The scattering parameter of the finite-range potential (1 − r²)³/r in two dimensions, |m| = 1, bounded by its Born series

In the continuum in two dimensions, H = −∇² + g v(r) (ħ = 1, mass ½), with v(r) = (1 − r²)³/r for r < 1 and v = 0 beyond. At zero energy and |m| = 1 the radial function R approaches r − a/r. How tightly do N Born terms confine a at g = 200 and g = −7, and what changes with |m| = 2?

Bounds are rounded outwards (lower ones down, upper ones up), as is the limit on the eigenvalues x, but coefficients in formulas go to the nearest. Percentages, except shares of μ, come from the printed numbers.

Expand R/r = Σ(−g)ⁿfₙ from the free solution f₀ = 1. Later orders are bounded and solve −fₙ₊₁″ − 3fₙ₊₁′/r = v fₙ with fₙ₊₁′(1) = −2fₙ₊₁(1). Then a = m₀g − m₁g² + m₂g³ − …, with mₙ = fₙ₊₁(1).

v f₀ = 1/r − 3r + 3r³ − r⁵
f₁ = 8/35 − r/3 + r³/5 − 3r⁵/35 + r⁷/63
m₀ = 8/315 ≈ 0.02539683
v f₁ = 8/(35r) − 1/3 − 24r/35 + 6r²/5 + 24r³/35 − 59r⁴/35 − 8r⁵/35 + 76r⁶/63 − 53r⁸/105 + 2r¹⁰/15 − r¹²/63
f₂ = 1481/44100 − 8r/105 + r²/24 + 8r³/175 − r⁴/20 − 24r⁵/1225 + 59r⁶/1680 + 8r⁷/2205 − 19r⁸/1260 + 53r¹⁰/12600 − r¹²/1260 + r¹⁴/14112
m₁ = 823/352800 ≈ 0.002332766
m₂ ≈ 0.0002498068, m₃ ≈ 0.00002778157, m₄ ≈ 3.124401×10⁻⁶, m₅ ≈ 3.526349×10⁻⁷, m₆ ≈ 3.984691×10⁻⁸

These are moments of a positive measure μ on the eigenvalues x of the Birman–Schwinger kernel K = √v (−∇²)⁻¹ √v, and a = ∫ g dμ/(1 + gx). Here Tr K = 8/35 ≈ 0.22857 and Tr K² = 47/3150 ≈ 0.014921, which exceeds each x², so 0 < x < 1/8.1. For g > −8.1, Jensen's inequality for dμ shows that (8g/315)/(1 + 823g/8960) is below a for repulsion and above it for attraction. For x dμ it gives a ≤ 8g/315 − (823g²/352800)/(1 + 0.107086g). For (1 − 8.1x)dμ, whose mean is (m₁ − 8.1m₂)/(m₀ − 8.1m₁) ≈ 0.0475790, it gives a ≥ 0.0105781g/(1 + 0.0475790g) + 0.0148187g/(1 + 10g/81). With m₀m₂ − m₁² ≈ 9.0250×10⁻⁷, m₀m₃ − m₁m₂ ≈ 1.2282×10⁻⁷ and m₁m₃ − m₂² ≈ 2.4045×10⁻⁹, the two-point Gauss rule sharpens the first formula to (8g/315 + 0.00112352g²)/(1 + 0.136091g + 0.00266422g²). Decimals are shown rounded, while these formulas, the Born sums and the bounds use unrounded ones. The tables use such rules for N moments, fixing nodes at the ends of the range as needed (Radau, Lobatto), and gaps are relative to a as found by direct integration.

At g = 200 the series diverges, its radius being below m₀/m₁ ≈ 10.89:
N | Born sum | lower | upper | gap
1 | 5.079 | 0.197 | 5.08 | 1150%
2 | −88.23 | 0.262 | 1.45 | 281%
3 | 1910 | 0.316 | 0.917 | 142%
4 | −42540 | 0.371 | 0.749 | 89%
5 | 957300 | 0.378 | 0.496 | 28%
6 | −2.161×10⁷ | 0.410 | 0.485 | 18%
7 | 4.884×10⁸ | 0.411 | 0.433 | 5.2%
Direct integration (uncertified) gives 0.423, so the upper bound has 86% of the slack at N = 4. The hard sphere's a ≤ 1 beats the upper bound up to N = 2.

At g = −7 the sector has no bound state, since 7 < 8.1:
N | Born sum | lower | upper | gap
1 | −0.1778 | −1.310 | −0.177 | 163%
2 | −0.2921 | −1.020 | −0.497 | 75%
3 | −0.3778 | −0.875 | −0.634 | 35%
4 | −0.4445 | −0.800 | −0.6898 | 16%
5 | −0.4970 | −0.720 | −0.69512 | 3.6%
6 | −0.5385 | −0.6992 | −0.695759 | 0.49%
7 | −0.5713 | −0.69597 | −0.6957891 | 0.026%
Direct integration (uncertified) gives −0.6957911, so the four-term sum misses by 36% and the Gauss rule by 0.86%.

With |m| = 2, R approaches r² − a/r², R/r² = Σ(−g)ⁿfₙ, f₀ = 1 and −fₙ₊₁″ − 5fₙ₊₁′/r = v fₙ with fₙ₊₁′(1) = −4fₙ₊₁(1):
v f₀ = 1/r − 3r + 3r³ − r⁵
f₁ = 4/35 − r/5 + r³/7 − r⁵/15 + r⁷/77
m₀ = 4/1155 ≈ 0.003463203
v f₁ = 4/(35r) − 1/5 − 12r/35 + 26r²/35 + 12r³/35 − 23r⁴/21 − 4r⁵/35 + 324r⁶/385 − 21r⁸/55 + 122r¹⁰/1155 − r¹²/77
f₂ = 7351/970200 − 4r/175 + r²/60 + 4r³/245 − 13r⁴/560 − 4r⁵/525 + 23r⁶/1260 + 4r⁷/2695 − 27r⁸/3080 + 3r¹⁰/1100 − 61r¹²/110880 + r¹⁴/19404
m₁ = 311/3880800 ≈ 0.00008013812
m₂ ≈ 2.553878×10⁻⁶, m₃ ≈ 9.042427×10⁻⁸
Now Tr K = 4/35 ≈ 0.11429 and Tr K² = 29/13860 ≈ 0.0020924, so 0 < x < 1/21. For g > −21, 0.00259016g/(1 + 0.0148889g) + 0.000873047g/(1 + g/21) ≤ a ≤ 4g/1155 − (311g²/3880800)/(1 + 0.0318685g). At g = 200 that is 0.146 ≤ a ≤ 0.258, around the integrated 0.183, a gap of 61% instead of 142%. The Gauss rule (4g/1155 + 0.0000749668g²)/(1 + 0.0447865g + 0.000298923g²) gives a ≥ 0.168. Numerically, the largest x is 1/26.14 instead of 1/8.844, and its share of μ 44% instead of 75%.